Bounds along a uniform stretch of LiH₂³⁺ (isosceles triangle with apex angle 120°)

Two electrons move in the continuum around fixed nuclei: Li and H(2) are each a distance R from H(1), at an angle of 120°. In atomic units Ĥ = h₁ + h₂ + 1/r₁₂ + 5.7320…/R, with h = −∇²/2 − 3/r_Li − 1/r_H(1) − 1/r_H(2), and the last term of Ĥ is the Coulomb energy among the centres. The point group is Cs, with Li at (0.53, 0, 0)R, H(1) at (−0.42, −0.33, 0)R and H(2) at (−1.17, 0.33, 0)R. Enclose the lowest singlet and triplet at R = 0.8, 1.25 and 2.5, and the two-electron levels between those sizes.

Bounds are rounded outwards (lower ones down, upper ones up), with a²L rounded down and the tangents' coefficients up. Gaps come from the printed numbers.

Certified lower bounds on the lowest few levels of h are:

R | 1a′ | 2a′ | 3a′ | 1a″
0.8 | −6.544 | −3.500 | −2.571 | −2.489
1.25 | −5.792 | −3.077 | −2.266 | −2.185
2.5 | −5.138 | −2.175 | −1.747 | −1.732

The electrons' repulsion is positive, so filling those levels gives a lower bound, called bare. Bazley's bound restores part of the repulsion, by the Cauchy–Schwarz inequality 1/r₁₂ ≥ (Q r₁₂ Q)⁻¹ on a set Q of orbital pairs. Correlated Gaussians give the upper bound. If that lies below Bazley's bound ρ on the next level of the same symmetry (or a later one, if several are treated together), their residual, weighted by the inverse kinetic energy, gives a third lower bound (Temple and Lehmann). The lowest singlet has no node and so is totally symmetric, while for other spins the lower bounds are taken over every symmetry and Gaussians are tried in the likeliest. The leading configurations' weights are uncertified. These first tables omit the Coulomb energy among the centres, and give in brackets the gap to the upper bound as a share of the trial function's mean electron repulsion W.

R | lowest singlet found | W | bare | Bazley | ρ | best enclosure
0.8 | ¹A′ (1a′)² 97% | 1.569 | −13.088 | −11.482 (7.2%) | −9.014 | [−11.3689734, −11.3689525] (0.0013%)
1.25 | ¹A′ (1a′)² 96% | 1.534 | −11.584 | −10.014 (9.1%) | −8.098 | [−9.8751900, −9.8751714] (0.0012%)
2.5 | ¹A′ (1a′)² 96% | 1.564 | −10.276 | −8.701 (9.9%) | −6.829 | [−8.5466921, −8.5466791] (0.00083%)

R | lowest triplet found | W | bare | Bazley | ρ | best enclosure
0.8 | ³A′ 1a′ 2a′ 98% | 0.787 | −10.044 | −9.233 (1.7%) | −8.347 | [−9.220225, −9.219958] (0.034%)
1.25 | ³A′ 1a′ 2a′ 97% | 0.633 | −8.869 | −8.208 (2.9%) | −7.403 | [−8.190069, −8.189912] (0.025%)
2.5 | ³A′ 1a′ 2a′ 93%, 1a′ 4a′ 5% | 0.423 | −7.313 | −6.849 (2.6%) | −6.433 | [−6.838389, −6.838154] (0.056%)

R | triplet − singlet with Bazley's bounds | with the best
0.8 | [2.1359525, 2.262042] | [2.1487275, 2.1490154]
1.25 | [1.6671714, 1.824088] | [1.6851024, 1.6852780]
2.5 | [1.6976791, 1.862846] | [1.7082901, 1.7085381]

Scaling lengths by R turns R²Ĥ into a kinetic energy plus R times a fixed potential, so for the total energy R²E is concave. At each size a, adding the centres' unrounded energy gives totals L ≤ E ≤ U. Chords of a²L bound R²E from below, and the trial function, of kinetic energy T, gives the tangent a²T + a(U − T)R from above. U is raised by 0.0001, which covers the rounding of T for R ≥ a/2.

a | singlet [L, U] | T | a²L | tangent | halfway to the next size
0.8 | [−4.2040, −4.2037] | 7.4141 | −2.6906 | 4.7451 − 9.2942R | E(1.025) ∈ [−5.22, −4.55]
1.25 | [−5.2896, −5.2894] | 7.1530 | −8.2650 | 11.1766 − 15.5530R | E(1.875) ∈ [−6.8, −5.1]
2.5 | [−6.2539, −6.2537] | 7.2634 | −39.0869 | 45.3963 − 33.7927R | —

a | triplet [L, U] | T | a²L | tangent | halfway to the next size
0.8 | [−2.0552, −2.0547] | 6.8708 | −1.3154 | 4.3974 − 7.1404R | E(1.025) ∈ [−3.31, −2.79]
1.25 | [−3.6045, −3.6041] | 5.9696 | −5.6321 | 9.3275 − 11.9671R | E(1.875) ∈ [−4.9, −3.7]
2.5 | [−4.5456, −4.5452] | 5.2007 | −28.4100 | 32.5044 − 24.3647R | —